Stark shift of 3-cyclopentenone at 30 kV/cm

Treat 3-cyclopentenone (SMILES O=C1CC=CC1) as a rigid rotor with principal axes a, b and c, ignoring nuclear spin. Its calculated dipole (B3LYP/def2-SVPD) is 2.9 D along the a axis. With no angular momentum about the field, a state is a function of the field's direction n = (x, y, z) in the frame (a, b, c). In GHz, with its rounded rotational constants, a coupling of 0.5034 per D·kV/cm and L = −i n×∇ on the unit sphere,

H = 7.36 L_x² + 3.6 L_y² + 2.49 L_z² − 43.8x.

Bound its lowest eigenvalue E, and how well 30 kV/cm orients the dipole. All claims are about this model, not about experiment.

Bounds, including derived ones and any figure marked "at least", are rounded outwards (lower ones down, upper ones up). Gaps and percentages come from the printed bounds.

The field term alone gives E ≥ −43.8. To use the kinetic energy, take Barta's bound E ≥ min Hψ/ψ with ψ = exp(k·n). The linear part of this local energy is (6.09k_x − 43.8)x, when k_y = k_z = 0, and the rest is −7.36(n×k)_x² − 3.6(n×k)_y² − 2.49(n×k)_z². Cancelling the linear part, with k ≈ (7.19, 0, 0), proves E ≥ −187, worse than before. The better choice k = (2.2, 0, 0) has

Hψ/ψ ≈ −30.402x − 12.052y² − 17.424z².

Add 17.43(x² + y² + z² − 1), which is zero, and complete the squares:

17.43(x − 0.8721)² + 5.378y² + 0.006z² − 30.687.

Done in exact fractions, this gives E ≥ −30.69.

From above, k = (2.7, 0, 0) has |⟨n⟩| = coth 2|k| − 1/(2|k|) = 0.8148556, with |k| = 2.700000, and energy (0.8148556/2.700000)(3.045·2.7² − 43.8·2.7). Hence E ≤ −28.991.

For a convergent ladder, keep the spherical harmonics up to J, and within the rest replace the field term by its minimum, −43.8. That lowers H and leaves only shell J + 1 coupled; higher shells lie above 2.49(J + 2)(J + 3) − 43.8. At J = 0 the coupled levels solve E = −43.8²/[3(−37.71 − E)], the rest of shell 1 lies at −33.95 and −32.84, and the bound is the least of all these.

J | lower | Ritz (upper) | gap/|E| | time
0 | −51 | 0 | 176% | 4 ms
1 | −42 | −22 | 69% | 4 ms
2 | −31.7 | −27.9 | 13% | 5 ms
3 | −29.18 | −28.93 | 0.86% | 6 ms
4 | −29.0561 | −29.0463 | 0.034% | 7 ms
5 | −29.05246 | −29.05220 | 0.00089% | 8 ms
6 | −29.052381 | −29.052376 | 1.7×10⁻⁵% | 10 ms
7 | −29.052380 | −29.052379 | 3.4×10⁻⁶% | 10 ms

So the exponentials miss E by 5.6% from below and 0.21% from above, and the ladder passes them at J = 3 and J = 4. Second-order perturbation theory, −(43.8²/6.09)/3 = −105.0, is too low by at least 75. Harmonic libration about the field, with quanta 14.77 and 17.76, gives half their sum less 43.8, or −27.54, too high by at least 1.5.

E is concave in the field, and its slope against the relative field is −43.8⟨cos⟩, for the angle between dipole and field. At 29.7 and 30.3 kV/cm it is at least −28.69627 and −29.40891, against at most −29.05237 midway. So (−28.69627 + 29.05237)/0.01 ≤ 43.8⟨cos⟩ ≤ (−29.05237 + 29.40891)/0.01, and for 3-cyclopentenone ⟨cos⟩ lies in [0.8130, 0.8141]. The next eigenvalue of this H, 6.09 above E without a field, lies in [−9.681762, −9.681760] by the last row's matrices, which is 19.3706 to 19.3707 above it.

Gaps and ratios use the printed bounds unless stated. Intermediate decimals and uncertified values are each rounded from full precision. The comparisons with E use the table's best bounds, which are tighter than the worked exponentials'.